Exactly solvable pieces for the spin-5/2 Heisenberg model on a partly diamond-decorated trellis lattice, J = (1/3, −1, −1, 1)

Spins 5/2 sit on the infinite trellis lattice with each bond of one kind replaced by a bonded pair of sites, each joined to both its ends. Its 2D cell has four sites (A1, A2, B1, B2), and A1(1,0) is A1 shifted by (1,0) cells. Each cell's nine bonds form four symmetry classes:
class 1, J₁ = 1/3: A1–A1(1,0), A2–A2(1,0) (original bonds, making chains)
class 2, J₂ = −1: A1–A2(0,−1), A1–A2(1,−1) (original bonds, making chains)
class 3, J₃ = −1: A1–B1, A1–B2, A2–B1, A2–B2 (making squares)
class 4, J₄ = 1: B1–B2 (making dimers)
H = Σ J Sᵢ·Sⱼ counts each bond once, with ħ = 1. Bound the ground-state energy per site, e.

Decimal bounds are rounded outwards (lower ones down, upper ones up). Gaps and percentages come from the printed numbers.

Let cₖ be the mean of ⟨S·S⟩ over class k. The classes have 1/2, 1/2, 1 and 1/4 bonds per site, so e = (1/6)c₁ − (1/2)c₂ − c₃ + (1/4)c₄. An operator inequality on a small piece, averaged over its symmetry copies, constrains c₁, c₂, c₃ and c₄ in any state. Minimizing e under such constraints gives a lower bound. A piece's sites are numbered as listed, and a sum of spins shares its letter with its quantum number.

Single bonds allow −35/4 ≤ c₁, c₂, c₃, c₄ ≤ 25/4, so e ≥ −625/48, with the optimum c = (−35/4, 25/4, 25/4, −35/4).

Stars.
(a) On the two-arm star {A1, A1(1,0), A1(−1,0)}, K = S₂+S₃ and T = S₁+K give S₁·K = (1/2)T(T+1) − (1/2)K(K+1) − 35/8, with minimum −15 at (K, T) = (5, 5/2) (next −25/2 at (4, 3/2), then −23/2 at (5, 7/2)). Its two bonds of class 1 give 2c₁ ≥ −15, which the last optimum's −35/2 violates.
By c₂ ≤ 25/4, c₃ ≤ 25/4, c₄ ≥ −35/4 and (a), e = (1/2)(−c₂) + (−c₃) + (1/4)c₄ + (1/12)(2c₁) ≥ −25/8 − 25/4 − 35/16 − 5/4 = −205/16, now at c = (−15/2, 25/4, 25/4, −35/4).

Simplices gain nothing, as c = (−15/2, 25/4, 25/4, −35/4) still satisfies both inequalities kept for these pieces: c₁ + 2c₂ ≥ −51/4, from equal weights on the triangle {A1, A1(−1,0), A2(0,−1)}; and 2c₃ + c₄ ≥ −51/4, from equal weights on the triangle {A2, B1, B2}.

Complete multipartite pieces gain nothing, as c = (−15/2, 25/4, 25/4, −35/4) still satisfies both inequalities kept for these pieces: 4c₃ ≥ −30, from equal weights on the square {A1, A2, B1, B2} (opposite corners first); and 2c₁ + 2c₂ ≥ −30, from equal weights on the square {A1, A2(0,−1), A1(−1,0), A2(1,−1)} (opposite corners first).

Pieces with weighted inner bonds.
(b) On the triangle {A1, B1, B2}, K = S₂+S₃ and T = S₁+K give −2S₁·K + S₂·S₃ = −T(T+1) + (3/2)K(K+1), with minimum −75/4 at (K, T) = (4, 13/2) and (5, 15/2) (next −71/4 at (3, 11/2), then −63/4 at (2, 9/2)). Its bonds 1–2, 1–3 (class 3) and 2–3 (class 4), counted with their weights, give −4c₃ + c₄ ≥ −75/4, which the last optimum's −135/4 violates.
(c) On the triangle {A1, A2(0,−1), A2(1,−1)}, K = S₂+S₃ and T = S₁+K give −6S₁·K + 5S₂·S₃ = −3T(T+1) + (11/2)K(K+1) − 35/2, with minimum −235/4 at (K, T) = (2, 9/2) and (3, 11/2) (next −215/4 at (1, 7/2) and (4, 13/2), then −175/4 at (0, 5/2) and (5, 15/2)). Its bonds 2–3 (class 1) and 1–2, 1–3 (class 2), counted with their weights, give 5c₁ − 12c₂ ≥ −235/4, which the last optimum's −225/2 violates.
(d) On the triangle {A1, A2(0,−1), A2(1,−1)}, K = S₂+S₃ and T = S₁+K give −8S₁·K + 5S₂·S₃ = −4T(T+1) + (13/2)K(K+1) − 35/4, with minimum −295/4 at (K, T) = (3, 11/2) and (4, 13/2) (next −275/4 at (2, 9/2) and (5, 15/2), then −235/4 at (1, 7/2)). Its bonds 2–3 (class 1) and 1–2, 1–3 (class 2), counted with their weights, give 5c₁ − 16c₂ ≥ −295/4, which the last optimum's −275/2 violates.
By (b), (c) and (d), e = (1/4)(−4c₃ + c₄) + (1/120)(5c₁ − 12c₂) + (1/40)(5c₁ − 16c₂) ≥ −75/16 − 47/96 − 59/32 = −337/48, now at c = (−11/4, 15/4, 5, 5/4).

Trial states give upper bounds.
Point the spins in a plane, with A1 at 0°, A2 at 0°, B1 at 0°, B2 at 0°, and turn them by 90° and 45° per cell along the two axes. Then c₁ = (25/4)cos 90°, c₂ = (25/4)cos 45°, c₃ = (25/4)cos 0° and c₄ = (25/4)cos 0°, so e ≤ −6.8972.

Each row keeps the pieces above it, except in the last column. Gaps run from the exact fractions above to the −6.8972 of the coplanar state, relative to its magnitude.
pieces added | inequalities kept for these pieces (the strongest for each left side) | e ≥ | gap | e ≥ from these and single bonds
single bonds | 8 | −13.0209 | 89% | −13.0209
stars | 18 | −12.8125 | 86% | −12.8125
simplices | 2 | −12.8125 | 86% | −13.0209
complete multipartite pieces | 2 | −12.8125 | 86% | −13.0209
pieces with weighted inner bonds | 397 | −7.0209 | 1.8% | −7.0209
Of the inequalities kept in all rows together, 411 aren't printed above, as no bound in the table needs them.

So −7.0209 ≤ e ≤ −6.8972. The coplanar state, with c ≈ (0, 4.4194, 6.25, 6.25), leaves slack 0 in (b), 5.7172 in (c) and 3.0396 in (d). Multiplied by 1/4, 1/120 and 1/40, that is 0%, 39% and 61% of the gap of 0.1237. With e ≤ −6.8972, single bonds and the lettered inequalities force −5.718 ≤ c₁ ≤ 5.492; c₂ ≥ 2.513; c₃ ≥ 2.376.

Varying J₃ alone also uses:
  −4c₃ + 5c₄ ≥ −175/4, from weights 5 (2–3) and −2 (1–2, 1–3) on the triangle {A1, B1, B2}
  −8c₃ + 5c₄ ≥ −195/4, from weights 5 (2–3) and −4 (1–2, 1–3) on the triangle {A1, B1, B2}
  −12c₃ + 5c₄ ≥ −235/4, from weights 5 (2–3) and −6 (1–2, 1–3) on the triangle {A1, B1, B2}
  −16c₃ + 5c₄ ≥ −295/4, from weights 5 (2–3) and −8 (1–2, 1–3) on the triangle {A1, B1, B2}
The bound is then a broken line:
J₃ | optimal c | e ≥
−2 to −1 | (−11/4, 15/4, 25/4, 25/4) | −37/48 + (25/4)J₃
−1 to −4/5 | (−11/4, 15/4, 5, 5/4) | −97/48 + 5J₃
−4/5 to −3/5 | (−11/4, 15/4, 15/4, −11/4) | −145/48 + (15/4)J₃
−3/5 to −2/5 | (−11/4, 15/4, 5/2, −23/4) | −181/48 + (5/2)J₃
−2/5 to −1/5 | (−11/4, 15/4, 5/4, −31/4) | −205/48 + (5/4)J₃
−1/5 to 0 | (−11/4, 15/4, 0, −35/4) | −217/48